Necessary and sufficient conditions for the tail 1/r⁴ with interior r to bind

In the continuum in three dimensions, H = −∇² − g v(r) (ħ = 1, mass ½), with v(r) = r for r < 1 and v(r) = 1/r⁴ beyond. For angular momenta ℓ = 0, 1, 2, 3, 4, 7 and 15, bound the coupling at which the first bound state appears.

Bounds and their coefficients are rounded outwards (lower bounds down, sufficient couplings up). The table of lower bounds and the errors come from the printed numbers.

With t = ln r and λ = ℓ + ½, a sector binds exactly when some w(t), which stands for √r times the radial function, has ∫(w′² + λ²w²) dt < g∫q w² dt, where q = r²v. Hölder's inequality and the sharp Sobolev inequality on the line then require g^p I(p) ≥ C(2λ)^(2p−1), with I(p) = ∫q^p dt and C = p^p Γ(p)²/((p − 1)^(p−1) Γ(2p)) (Glaser–Martin–Grosse–Thirring). p = 1 is Bargmann's condition.

I(1) = ∫₀¹ r² dr + ∫₁^∞ dr/r³ = 1/3 + 1/2 = 5/6 ≈ 0.833333, so g ≥ 12λ/5
I(5/4) ≈ 0.666667, so g ≥ 3.5664λ^(6/5)
I(3/2) ≈ 0.555556, so g ≥ 3.7788λ^(4/3)
I(2) = ∫₀¹ r⁵ dr + ∫₁^∞ dr/r⁵ = 1/6 + 1/4 = 5/12 ≈ 0.416667, so g ≥ 3.5777λ^(3/2)
I(3) = ∫₀¹ r⁸ dr + ∫₁^∞ dr/r⁷ = 1/9 + 1/6 = 5/18 ≈ 0.277778, so g ≥ 2.9594λ^(5/3)
I(4) = ∫₀¹ r¹¹ dr + ∫₁^∞ dr/r⁹ = 1/12 + 1/8 = 5/24 ≈ 0.208333, so g ≥ 2.5398λ^(7/4)
I(6) = ∫₀¹ r¹⁷ dr + ∫₁^∞ dr/r¹³ = 1/18 + 1/12 = 5/36 ≈ 0.138889, so g ≥ 2.0732λ^(11/6)
p → ∞ is Hardy's bound. q peaks at r = 1, and q ≤ 1 gives g ≥ λ².

The resulting lower bounds on g are:
ℓ | p = 1 | 5/4 | 3/2 | 2 | 3 | 4 | 6 | ∞
0 | 1.20 | 1.552 | 1.499 | 1.26 | 0.932 | 0.755 | 0.581 | 0.250
1 | 3.60 | 5.80 | 6.48 | 6.57 | 5.81 | 5.16 | 4.35 | 2.25
2 | 6.00 | 10.7 | 12.8 | 14.14 | 13.62 | 12.6 | 11.1 | 6.25
3 | 8.40 | 16.0 | 20.0 | 23.42 | 23.87 | 22.7 | 20.6 | 12.2
4 | 10.8 | 21.6 | 28.0 | 34.1 | 36.29 | 35.3 | 32.6 | 20.2
7 | 18.0 | 40.0 | 55.4 | 73.4 | 85.0 | 86.32 | 83.3 | 56.2
15 | 37.2 | 95.6 | 146 | 218 | 285 | 307.5 | 315.4 | 240

Martin's s-wave condition is g² ∫v dr ∫r²v dr ≥ 1. Here ∫v dr = 1/2 + 1/3 = 5/6 ≈ 0.833333 and ∫r²v dr = 1/4 + 1 = 5/4 = 1.25, so g ≥ 0.97.

Any trial w gives a sufficient coupling, the left side's integral over the right's. Calogero's has a kink at r = R, and the Sobolev optimizers are smooth.
ℓ = 0: √min(r/R, R/r) with R = 1.1 gives 1/0.58540, or 1.71. √sech(ln(r/1.1)) gives (3π/8)/0.739596, or 1.593.
ℓ = 1: min(r/R, R/r)^(3/2) with R = 1 gives 3/0.36667, or 8.19. sech(3 ln(r/1.1)/2) gives 4/0.591582, or 6.762.
ℓ = 2: min(r/R, R/r)^(5/2) with R = 1 gives 5/0.26786, or 18.7. sech(5 ln(r/1.1)/2) gives (20/3)/0.462317, or 14.421.
ℓ = 3: min(r/R, R/r)^(7/2) with R = 1 gives 7/0.21111, or 33.2. sech²(7 ln(r/1.1)/4) gives (56/5)/0.454877, or 24.63.
ℓ = 4: min(r/R, R/r)^(9/2) with R = 1 gives 9/0.17424, or 51.7. sech²(9 ln(r)/4) gives (72/5)/0.388900, or 37.03.
ℓ = 7: min(r/R, R/r)^(15/2) with R = 1 gives 15/0.11438, or 131.2. sech³(5 ln(r)/2) gives (192/7)/0.312088, or 87.89.
ℓ = 15: min(r/R, R/r)^(31/2) with R = 1 gives 31/0.059715, or 520. sech⁵(31 ln(r)/10) gives (15872/231)/0.214991, or 319.6.

A validated node count gives the true thresholds, and relative errors are measured from the middle of its interval. The table has them for the better upper bound and for the best finite p above. Its last columns share out the latter's loss, unless that is negligible, between the two inequalities, in the true state (uncertified).
ℓ | between | upper bound's error | p | its error | Hölder's share | Sobolev's
0 | 1.5640 and 1.5641 | 1.9% | 5/4 | 0.77% | 86% | 14%
1 | 6.7053 and 6.7054 | 0.84% | 2 | 2.0% | 74% | 26%
2 | 14.3365 and 14.3366 | 0.59% | 2 | 1.4% | 83% | 17%
3 | 24.342 and 24.343 | 1.2% | 3 | 1.9% | 74% | 26%
4 | 36.658 and 36.659 | 1.0% | 3 | 1.0% | 81% | 19%
7 | 87.103 and 87.104 | 0.90% | 4 | 0.90% | 81% | 19%
15 | 317.52 and 317.53 | 0.65% | 6 | 0.67% | 81% | 19%